Casimir bounds for Fe₈ as a triply bridged double cubane

All 8 sites are Fe³⁺ (s = 5/2). H = Σ J Sᵢ·Sⱼ over 15 bonds (model values, cm⁻¹):
J = 50 on 1–2, 1–3, 1–4, 2–3, 2–4, 3–4, 5–6, 5–7, 5–8, 6–7, 6–8, 7–8
J = 10 on 2–7, 3–6, 4–5
Bound E₀, the lowest of its 1,679,616 energies, by splitting H into solvable pieces.

Bounds are rounded outwards (lower ones down, upper ones up). Gaps, the slack and its shares come from the printed numbers.

If H is a sum of pieces, E₀ is at least the sum of their lowest eigenvalues. S(A) sums the spins on the sites A, so S(A)² = Σ s(s+1) + 2Σ Sᵢ·Sⱼ. Two such spins of sizes a and b, coupled to c (written a ⊗ b → c), have S(A)·S(B) = [c(c+1) − a(a+1) − b(b+1)]/2. Images are under the 12 symmetries generated by (3 4)(5 6), (2 3)(6 7) and (1 8)(2 5)(3 6)(4 7).

Minimizing each bond, E₀ ≥ −12×50×(5/2)×(5/2 + 1) − 3×10×(5/2)×(5/2 + 1) = −5512.5. That would need S₂·S(1,3,4,7) = −4×8.75 = −35, below its minimum −27.5.

A star is a site with some of its neighbours. A linear program shares the couplings among stars:
  5 S₂·S(1,3,4,7) ≥ −5×(5/2)×(10 + 1) = −137.5 [6 images]
  25 S₁·S(2,3,4) ≥ −25×(5/2)×(15/2 + 1) = −531.25; likewise S₈·S(5,6,7)
  20 S₂·S(1,3,4) ≥ −20×(5/2)×(15/2 + 1) = −425; likewise S₃·S(1,2,4), S₄·S(1,2,3), S₅·S(6,7,8), S₆·S(5,7,8) and S₇·S(5,6,8)
Pairs in several pieces get their full J: 25 + 20 + 5 = 50 on 1–2; 2×20 + 2×5 = 50 on 2–3; 2×5 = 10 on 2–7 (and pairs equivalent by symmetry). So E₀ ≥ −6×137.5 − 2×531.25 − 6×425 = −4437.5. No weights do better: ⟨Sᵢ·Sⱼ⟩ = −85/12 on 1–2, 1–3, 1–4, 2–3, 2–4, 3–4, 5–6, 5–7, 5–8, 6–7, 6–8, 7–8; −6.25 on 2–7, 3–6, 4–5 obeys all such inequalities at this energy. But it makes S(1,2,3,4)² = 35 + 2×(−6×85/12) = −50, below its minimum 0.

Adding triangles and tetrahedra:
  25 S(1,2,3,4)² ≥ 0; likewise S(5,6,7,8)²
  10 S₂·S₇ ≥ −10×(5/2)×(5/2 + 1) = −87.5; likewise S₃·S₆ and S₄·S₅
Subtract the squares' s(s+1) terms, 200×8.75 = 1750. So E₀ ≥ −3×87.5 − 1750 = −2012.5. Bicliques such as S(1,2)·S(3,4) gain nothing.

S(A)², S(B)² and S(A)·S(B) commute, so mixed pieces are solvable too, bonded or not:
  5 S₂·S(1,3,4,7) + (25/24) S(1,3,4,7)² is least at 5/2 ⊗ 6 → 7/2: 5×(−35/2) + (25/24)×42 = −175/4 [6 images]
  (35/3) S₂·S(1,3,4) + (25/4) S(1,3,4)² is least at 5/2 ⊗ 5/2 → 0: (35/3)×(−35/4) + (25/4)×(35/4) = −2275/48 [6 images]
  −(25/12) S₂·S(5,6,8) + (25/24) S(5,6,8)² is least at 5/2 ⊗ 5/2 → 5: −(25/12)×(25/4) + (25/24)×(35/4) = −125/32 [6 images]
Pairs in several pieces get their full J: 2×25/2 + 35/3 + 5 + 4×25/12 = 50 on 1–2; 25/12 − 25/12 = 0 on 1–5; 25/2 + 2×35/3 + 2×5 + 2×25/12 = 50 on 2–3; 2×25/12 − 2×25/12 = 0 on 2–5; 2×5 = 10 on 2–7 (and pairs equivalent by symmetry). Subtract the squares' s(s+1) terms, (625/4)×(35/4) = 21875/16. So E₀ ≥ −6×175/4 − 6×2275/48 − 6×125/32 − 21875/16 = −3875/2.

Any state's mean energy bounds E₀ from above. A collinear state with 2, 3, 5, 8 down frustrates 1–4, 2–3, 5–8, 6–7 and gives −8×312.5 − 3×62.5 + 4×312.5 = −1437.5. In a coupled state Sᵢ acts as gᵢS(A) (projection theorem), with g = 1 at first. Joining A to B adds the energy K times the product S(A)·S(B), where K = Σ J gᵢgⱼ over the bonds between them:
  Align S(2,4) to 5: g = 1/2, inner bonds 50×6.25 = 312.5.
  Align S(5,7) to 5: g = 1/2, inner bonds 50×6.25 = 312.5.
  S(5,7) with S₈, 5 ⊗ 5/2 → 5/2: product (8.75 − 30 − 8.75)/2 = −15, K = 2×50×(1/2) = 50, energy −750; g scales by (30 − 15)/8.75 = 12/7 and −5/7.
  S₃ with S(5,7,8), 5/2 ⊗ 5/2 → 5: product (30 − 8.75 − 8.75)/2 = 6.25, K = 0, energy 0; g scales by 1/2 and 1/2.
  S₁ with S(2,4), 5/2 ⊗ 5 → 5/2: product (8.75 − 8.75 − 30)/2 = −15, K = 2×50×(1/2) = 50, energy −750; g scales by (8.75 − 15)/8.75 = −5/7 and 12/7.
  S(1,2,4) with S₆, 5/2 ⊗ 5/2 → 5: product (30 − 8.75 − 8.75)/2 = 6.25, K = 0, energy 0; g scales by 1/2 and 1/2.
  S(1,2,4,6) with S(3,5,7,8), 5 ⊗ 5 → 0: product (0 − 30 − 30)/2 = −30, K = 2×50×(−5/14)×(1/2) + 4×50×(3/7)×(1/2) + 2×10×(3/7)×(3/7) + 10×(1/2)×(1/2) = 3055/98, energy −45825/49.
So E₀ ≤ 2×312.5 − 2×750 − 45825/49 = −88700/49, with S = 0.

method | certified E₀ | relative gap to −1863.2
15 bonds | ≥ −5512.5 | 196%
+ 74 stars | ≥ −4437.5 | 138%
+ 10 triangles and tetrahedra | ≥ −2012.5 | 8.0%
+ 9 bicliques | ≥ −2012.5 | 8.0%
18 pieces as above | ≥ −1937.5 | 4.0%
SDP, ⟨O†O⟩ ≥ 0 for O linear in the spins (6 moments, <0.1 s) | ≥ −2012.6 | 8.0%
SDP, O quadratic (59 moments, <0.1 s) | ≥ −1881.4 | 0.98%
collinear | ≤ −1437.5 | 23%
coupled | ≤ −1810.2 | 2.8%
matrix-product state (80 multiplets kept, S = 0, 0.9 s) | ≤ −1863.2 | 0

Uncertified ⟨Sᵢ·Sⱼ⟩, averaged over images, in the matrix-product state (coupled state in brackets): −2.87 (−3.21) on 1–2, −2.77 (−2.20) on 2–3, −5.65 (−6.17) on 2–7. The last split's slack, −1863.2 + 1937.5 = 74.3, divides among its pieces by how far their means in that state (from unrounded correlations) exceed their minima:
piece | mean | minimum | share with images
(35/3) S₂·S(1,3,4) + 6.25 S(1,3,4)² | −40.64 | −2275/48 | 55%
5 S₂·S(1,3,4,7) + (25/24) S(1,3,4,7)² | −40.55 | −43.75 | 26%
−(25/12) S₂·S(5,6,8) + (25/24) S(5,6,8)² | −1.5 | −125/32 | 19%